A lower bound worked in full for silyldiazene (H₃SiNNH) with Si–N2 at 2.2 Å, (4e, 4o)

The model geometry is Cs, with these bond lengths in Å: N1–N2 1.24; Si–N2 1.81; N1–H1 1.04; Si–H2, Si–H4 1.49; Si–H3 1.49. Angles: N1–N2–Si 117°, H3–Si–N2 114°, H2–Si–N2 106°, H1–N1–N2 108°. Dihedrals: H2–Si–N2–N1 −122°, N1–N2–Si–H3 0°, H1–N1–N2–Si 180°. From there Si–N2 is set to 2.2 Å, the pieces moving rigidly. H is the Coulomb Hamiltonian of 4 electrons in the 4 natural orbitals of a ¹A′ CASSCF/cc-pVDZ solution, with 14 inner orbitals (12 a′, 2 a″) kept full.

Orbitals (Cs labels; main atomic weights):
1 (a′): σ(Si–N2); N2 2p 60%, Si 3p 25%
2 (a″): π(N1–N2); N1 2p 50%, N2 2p 48%
3 (a″): π*(N1–N2); N2 2p 51%, N1 2p 49%
4 (a′): σ*(Si–N2); Si 3p 41%, N2 2p 28%

With E_pq = Σ_σ a†_pσ a_qσ, and leaving out the constant energy of the nuclei and inner orbitals, H = Σ h_pq E_pq + ½ Σ (pq|rs)(E_pq E_rs − δ_qr E_ps). The integrals below, rounded to whole millihartrees (mEh), define this finite model, whose lower bounds say nothing about the continuum. Those not related to them by permutation symmetry are zero.
h₁₁ = −1801, h₂₂ = −1826, h₃₃ = −1540, h₄₄ = −1320, h₁₄ = 352, h₂₃ = −197
(11|11) = 541, (22|22) = 533, (33|33) = 591, (44|44) = 531, (11|22) = 403, (11|33) = 427, (11|44) = 520, (22|33) = 549, (22|44) = 381, (33|44) = 410
(12|12) = 14, (13|13) = 16, (14|14) = 161, (23|23) = 177, (24|24) = 10, (34|34) = 15
(11|14) = −107, (11|23) = 107, (12|13) = 14, (12|24) = −9, (12|34) = −12, (13|24) = −10, (13|34) = −14, (14|22) = −125, (14|23) = −62, (14|33) = −146, (14|44) = −93, (22|23) = 1, (23|33) = 13, (23|44) = 108, (24|34) = 11

Enclose its lowest singlet energy E by a trial state and a certificate short enough to check.

Energy bounds are rounded outwards (lower ones down, upper ones up), and floors on eigenvalues and the certificate's constant are rounded down. Gaps come from the printed energies.

The determinant Φ with occupations |2200⟩ has E₀ = 2h₁₁ + 2h₂₂ + (11|11) + (22|22) + 4(11|22) − 2(12|12) = −4596. These orthogonal functions have its spin:
E₃₂²Φ/2, with coupling to Φ (23|23) = 177, lies −2h₂₂ + 2h₃₃ − (22|22) + (33|33) − 4(11|22) + 4(11|33) + 2(12|12) − 2(13|13) = 722 above it
E₄₁²Φ/2, with coupling to Φ (14|14) = 161, lies −2h₁₁ + 2h₄₄ − (11|11) + (44|44) − 4(11|22) + 4(22|44) + 2(12|12) − 2(24|24) = 872 above it
E₃₂E₄₁Φ, with squared norm 4 and coupling to Φ −2(13|24) + 4(14|23) = −228
E₃₁²E₄₂²Φ/4, with coupling to Φ 0
On Φ and these, H − E₀ has the lower triangle [0; 177, 722; 161, 0, 872; −228, −224, −224, 4438; 0, 161, 177, −228, 1608]. The coefficients 1, −0.22, −0.17, 0.03, 0.04 give E ≤ −4596 − 80.1338/1.0825 ≤ −4670.02. Full CI, which is numerically exact, gives E ≤ −4671.440, so the correlation energy E₀ − E is 75.440 mEh.

On 4 electrons, H is a sum over pairs of K = (h + h′)/3 + v, where h and h′ act on the pair's two electrons and v is their repulsion. A singlet has on average 3 singlet and 3 triplet pairs. Each costs at least K's lowest eigenvalue for its spin (the D condition). The normalized pair 11 has 2×(−1801)/3 + 541 = −659.7, and 12 has (−1801 − 1826)/3 + 403 ± 14. Here are K's blocks, as rounded lower triangles, each with a floor on its eigenvalues that was proved by exact elimination.
Singlet 11, 14, 22, 23, 33, 44: [−659.7; 14.6, −359.3; 14.0, −12.7, −684.3; 19.8, −22.0, −91.5, −396.0; 16.0, −19.8, 177.0, −74.5, −435.7; 161.0, 34.4, 10.0, 15.6, 15.0, −349.0] ≥ −783.3
Singlet 12, 13, 24, 34: [−792.0; 55.3, −670.7; −16.7, −74.0, −657.7; −72.0, −42.7, 53.3, −528.3] ≥ −825.2
Triplet 12, 13, 24, 34: [−820.0; 27.3, −702.7; −1.3, 50.0, −677.7; 52.0, 14.7, 31.3, −558.3] ≥ −836.2
Triplet 14, 23: [−681.3; −2.0, −750.0] ≥ −750.1
So E ≥ −3×825.2 − 3×836.2 = −4984.2, a gap of 415% of the correlation energy.

Holes give the Q condition. The full shell has the Fock elements F₁₁ = −1801 + 541 + 2×403 − 14 + 2×427 − 16 + 2×520 − 161 = 1249, F₂₂ = −1826 + 533 + 2×403 − 14 + 2×549 − 177 + 2×381 − 10 = 1172, F₃₃ = −1540 + 591 + 2×427 − 16 + 2×549 − 177 + 2×410 − 15 = 1615, F₄₄ = −1320 + 531 + 2×520 − 161 + 2×381 − 10 + 2×410 − 15 = 1647, F₁₄ = −367 and F₂₃ = 222, and the energy tr(h + F) = −804. Its 4 holes have −F for h and the same repulsion, and form 3 singlet and 3 triplet pairs.
Singlet 11, 14, 22, 23, 33, 44: [−291.7; 21.7, −284.3; 14.0, −12.7, −248.3; 19.8, −22.0, −103.2, −203.0; 16.0, −19.8, 177.0, −86.3, −485.7; 161.0, 41.5, 10.0, 15.6, 15.0, −567.0] ≥ −644.5
Singlet 12, 13, 24, 34: [−390.0; 47.0, −511.7; −11.7, −74.0, −548.7; −72.0, −37.7, 45.0, −662.3] ≥ −692.2
Triplet 12, 13, 24, 34: [−418.0; 19.0, −543.7; −6.3, 50.0, −568.7; 52.0, 9.7, 23.0, −692.3] ≥ −706.1
Triplet 14, 23: [−606.3; −2.0, −557.0] ≥ −606.5
So E ≥ −804 − 3×692.2 − 3×706.1 = −4998.9, a gap of 434%.

Subtracting squares first does better. Let γ_pq = ⟨E_pq⟩ and Γ_pq,rs = Σ_στ ⟨a†_pσ a†_qτ a_sτ a_rσ⟩ = Γ_qp,sr = Γ_rs,pq in a real state, so that ⟨H⟩ = Σ h_pq γ_pq + ½ Σ (pr|qs) Γ_pq,rs. ‖B‖² is ⟨B†B⟩ summed over any spin components, P†_pq = a†_p↑a†_q↓ + a†_q↑a†_p↓ (one term if p = q), and σ_pq = a†_p σ a_q with Pauli's matrices.
s₁ = ‖P†₂₂ − 0.75P†₂₃ + 0.23P†₃₃‖² = 2.1779 − 1.5625γ₂₂ − 0.6154γ₃₃ + 1.845γ₂₃ + 0.5Γ₂₂,₂₂ + 0.5625Γ₂₃,₂₃ + 0.5625Γ₂₃,₃₂ + 0.02645Γ₃₃,₃₃ − 1.5Γ₂₂,₂₃ + 0.23Γ₂₂,₃₃ − 0.345Γ₂₃,₃₃
s₂ = ‖E₁₄ − 0.58E₂₃ + 0.23E₄₁ − 0.23E₃₂‖² = 0.0529γ₁₁ + 0.0529γ₂₂ + 0.3364γ₃₃ + γ₄₄ + 1.0529Γ₁₄,₄₁ + 0.3893Γ₂₃,₃₂ + 0.46Γ₁₁,₄₄ − 0.7268Γ₁₂,₄₃ − 1.2658Γ₁₃,₄₂ + 0.2668Γ₂₂,₃₃
s₃ = ‖P†₁₁ + 0.18P†₄₄ + 0.09P†₂₂ + 0.06P†₃₃‖² = 1.0441 − γ₁₁ − 0.0081γ₂₂ − 0.0036γ₃₃ − 0.0324γ₄₄ + 0.5Γ₁₁,₁₁ + 0.00405Γ₂₂,₂₂ + 0.0018Γ₃₃,₃₃ + 0.0162Γ₄₄,₄₄ + 0.09Γ₁₁,₂₂ + 0.06Γ₁₁,₃₃ + 0.18Γ₁₁,₄₄ + 0.0054Γ₂₂,₃₃ + 0.0162Γ₂₂,₄₄ + 0.0108Γ₃₃,₄₄
s₄ = ‖E₂₃ + 0.62E₁₄ + 0.19E₃₂ + 0.03E₄₁‖² = 0.0009γ₁₁ + 0.0361γ₂₂ + γ₃₃ + 0.3844γ₄₄ + 0.3853Γ₁₄,₄₁ + 1.0361Γ₂₃,₃₂ + 0.0372Γ₁₁,₄₄ + 0.2956Γ₁₂,₄₃ + 1.2514Γ₁₃,₄₂ + 0.38Γ₂₂,₃₃
s₅ = ‖E₁₃ + 0.83E₁₂ − 0.79E₂₄‖² = 0.6889γ₂₂ + γ₃₃ + 0.6241γ₄₄ + 1.66γ₂₃ + 0.6889Γ₁₂,₂₁ + Γ₁₃,₃₁ + 0.6241Γ₂₄,₄₂ + 1.66Γ₁₂,₃₁ − 1.3114Γ₁₄,₂₂ − 1.58Γ₁₄,₃₂
s₆ = ‖σ₂₃ − 0.93σ₁₄ − 0.29σ₃₂ + 0.21σ₄₁‖² = 0.1323γ₁₁ + 0.2523γ₂₂ + 3γ₃₃ + 2.5947γ₄₄ − 1.818Γ₁₄,₁₄ − 0.909Γ₁₄,₄₁ − 2.1682Γ₂₃,₂₃ − 1.0841Γ₂₃,₃₂ + 1.1718Γ₁₁,₄₄ − 1.9188Γ₁₂,₃₄ − 0.9594Γ₁₂,₄₃ + 3.9636Γ₁₃,₂₄ + 1.9818Γ₁₃,₄₂ + 1.74Γ₂₂,₃₃
s₇ = ‖E₂₁ − 0.86E₃₄ + 0.6E₁₃ − 0.42E₂₄‖² = γ₁₁ + 0.36γ₃₃ + 0.916γ₄₄ − 0.84γ₁₄ + Γ₁₂,₂₁ + 0.36Γ₁₃,₃₁ + 0.1764Γ₂₄,₄₂ + 0.7396Γ₃₄,₄₃ + 1.2Γ₁₁,₂₃ − 0.84Γ₁₂,₂₄ − 1.72Γ₁₃,₂₄ − 0.504Γ₁₄,₃₂ − 1.032Γ₁₄,₃₃ + 0.7224Γ₂₄,₄₃
s₈ = ‖P†₁₄ + 0.35P†₁₁‖² = 2.1225 − 1.1225γ₁₁ − γ₄₄ − 0.7γ₁₄ + 0.06125Γ₁₁,₁₁ + Γ₁₄,₁₄ + Γ₁₄,₄₁ + 0.7Γ₁₁,₁₄
s₉ = ‖P†₂₂ + 0.24P†₃₃ − 0.11P†₁₁‖² = 1.0697 − 0.0121γ₁₁ − γ₂₂ − 0.0576γ₃₃ + 0.00605Γ₁₁,₁₁ + 0.5Γ₂₂,₂₂ + 0.0288Γ₃₃,₃₃ − 0.11Γ₁₁,₂₂ − 0.0264Γ₁₁,₃₃ + 0.24Γ₂₂,₃₃
s₁₀ = ‖E₂₄ − 0.36E₃₄ + 0.09E₂₁ + 0.03E₁₃‖² = 0.0081γ₁₁ + 0.0009γ₃₃ + 1.1296γ₄₄ + 0.18γ₁₄ + 0.0081Γ₁₂,₂₁ + 0.0009Γ₁₃,₃₁ + Γ₂₄,₄₂ + 0.1296Γ₃₄,₄₃ + 0.0054Γ₁₁,₂₃ + 0.18Γ₁₂,₂₄ − 0.0648Γ₁₃,₂₄ + 0.06Γ₁₄,₃₂ − 0.0216Γ₁₄,₃₃ − 0.72Γ₂₄,₄₃

In ⟨H⟩ − 114.8s₁ − 188s₂ − 149s₃ − 86s₄ − 14.5s₅ − 8s₆ − 23s₇ − 37.1s₈ − 18.5s₉ − 13s₁₀, these coefficients change:
constant: −2.1779×114.8 − 1.0441×149 − 2.1225×37.1 − 1.0697×18.5 ≥ −504.13
γ₁₁: −1801 − 0.0529×188 + 149 − 0.0009×86 − 0.1323×8 − 23 + 1.1225×37.1 + 0.0121×18.5 − 0.0081×13 ≈ −1644.32
γ₂₂: −1826 + 1.5625×114.8 − 0.0529×188 + 0.0081×149 − 0.0361×86 − 0.6889×14.5 − 0.2523×8 + 18.5 ≈ −1651.98
γ₃₃: −1540 + 0.6154×114.8 − 0.3364×188 + 0.0036×149 − 86 − 14.5 − 3×8 − 0.36×23 + 0.0576×18.5 − 0.0009×13 ≈ −1663.78
γ₄₄: −1320 − 188 + 0.0324×149 − 0.3844×86 − 0.6241×14.5 − 2.5947×8 − 0.916×23 + 37.1 − 1.1296×13 ≈ −1564.69
γ₁₄: 704 + 0.84×23 + 0.7×37.1 − 0.18×13 = 746.95
γ₂₃: −394 − 1.845×114.8 − 1.66×14.5 ≈ −629.88
Γ₁₁,₁₁: 270.5 − 0.5×149 − 0.06125×37.1 − 0.00605×18.5 ≈ 193.62
Γ₁₂,₂₁: 14 − 0.6889×14.5 − 23 − 0.0081×13 ≈ −19.09
Γ₁₃,₃₁: 16 − 14.5 − 0.36×23 − 0.0009×13 ≈ −6.79
Γ₁₄,₁₄: 520 + 1.818×8 − 37.1 ≈ 497.44
Γ₁₄,₄₁: 161 − 1.0529×188 − 0.3853×86 + 0.909×8 − 37.1 ≈ −99.91
Γ₂₂,₂₂: 266.5 − 0.5×114.8 − 0.00405×149 − 0.5×18.5 ≈ 199.25
Γ₂₃,₂₃: 549 − 0.5625×114.8 + 2.1682×8 ≈ 501.77
Γ₂₃,₃₂: 177 − 0.5625×114.8 − 0.3893×188 − 1.0361×86 + 1.0841×8 ≈ −41.2
Γ₂₄,₄₂: 10 − 0.6241×14.5 − 0.1764×23 − 13 ≈ −16.11
Γ₃₃,₃₃: 295.5 − 0.02645×114.8 − 0.0018×149 − 0.0288×18.5 ≈ 291.66
Γ₃₄,₄₃: 15 − 0.7396×23 − 0.1296×13 ≈ −3.7
Γ₄₄,₄₄: 265.5 − 0.0162×149 ≈ 263.09
Γ₁₁,₁₄: −214 − 0.7×37.1 = −239.97
Γ₁₁,₂₂: 14 − 0.09×149 + 0.11×18.5 ≈ 2.63
Γ₁₁,₂₃: 28 − 1.2×23 − 0.0054×13 ≈ 0.33
Γ₁₁,₃₃: 16 − 0.06×149 + 0.0264×18.5 ≈ 7.55
Γ₁₁,₄₄: 161 − 0.46×188 − 0.18×149 − 0.0372×86 − 1.1718×8 ≈ 35.13
Γ₁₂,₂₄: −18 + 0.84×23 − 0.18×13 = −1.02
Γ₁₂,₃₁: 28 − 1.66×14.5 = 3.93
Γ₁₂,₃₄: −20 + 1.9188×8 ≈ −4.65
Γ₁₂,₄₃: −124 + 0.7268×188 − 0.2956×86 + 0.9594×8 ≈ −5.11
Γ₁₃,₂₄: −24 − 3.9636×8 + 1.72×23 + 0.0648×13 ≈ −15.31
Γ₁₃,₄₂: −124 + 1.2658×188 − 1.2514×86 − 1.9818×8 ≈ −9.5
Γ₁₄,₂₂: −18 + 1.3114×14.5 ≈ 1.02
Γ₁₄,₃₂: −20 + 1.58×14.5 + 0.504×23 − 0.06×13 ≈ 13.72
Γ₁₄,₃₃: −28 + 1.032×23 + 0.0216×13 ≈ −3.98
Γ₂₂,₂₃: 2 + 1.5×114.8 = 174.2
Γ₂₂,₃₃: 177 − 0.23×114.8 − 0.2668×188 − 0.0054×149 − 0.38×86 − 1.74×8 − 0.24×18.5 ≈ 48.59
Γ₂₂,₄₄: 10 − 0.0162×149 ≈ 7.59
Γ₂₃,₃₃: 26 + 0.345×114.8 ≈ 65.61
Γ₂₄,₄₃: 22 − 0.7224×23 + 0.72×13 ≈ 14.74
Γ₃₃,₄₄: 15 − 0.0108×149 ≈ 13.39
Sharing each, unrounded, among its equal moments gives new integrals, and a new K.
Singlet 11, 14, 22, 23, 33, 44: [−708.98; 6.37, −672.13; 2.63, 0.72, −702.82; 0.23, −5.14, −25.29, −644.68; 7.55, −2.82, 48.59, −102.07, −525.86; 35.13, 44.54, 7.59, 15.56, 13.39, −516.95] ≥ −715.42
Singlet 12, 13, 24, 34: [−714.86; 3.99, −682.49; −1.02, −12.41, −707.33; −4.88, −35.51, 10.39, −669.85] ≥ −715.42
Triplet 12, 13, 24, 34: [−676.67; 0.06, −668.91; 0.00, −2.90, −675.12; 0.23, 7.51, −4.35, −662.46] ≥ −676.70
Triplet 14, 23: [−472.32; −18.86, −562.29] ≥ −566.09
So E ≥ −504.13 − 3×715.42 − 3×676.70 = −4680.49, a gap of 12%, and with the short trial state −4680.49 ≤ E ≤ −4670.02.

What each square buys, with the weights optimized afresh each time:
square | E ≥ with those up to it | E ≥ with all but it
s₁ | −4823.6 | −4775.9
s₂ | −4764.2 | −4786.7
s₃ | −4729.4 | −4739.3
s₄ | −4713.6 | −4691.2
s₅ | −4709.1 | −4697.4
s₆ | −4702.7 | −4688.3
s₇ | −4698.9 | −4699.0
s₈ | −4689.7 | −4693.8
s₉ | −4682.7 | −4688.7
s₁₀ | −4680.3 | −4682.7

A semidefinite program over all squares of aa, a†a† and a†a (DQG) certifies −4674.23 (a gap of 3.7%, in 0.02 s). Adding T1 and T2′, the sums of two squares of cubic operators whose three-electron terms cancel, gives −4671.580 (a gap of 0.19%, in 0.04 s).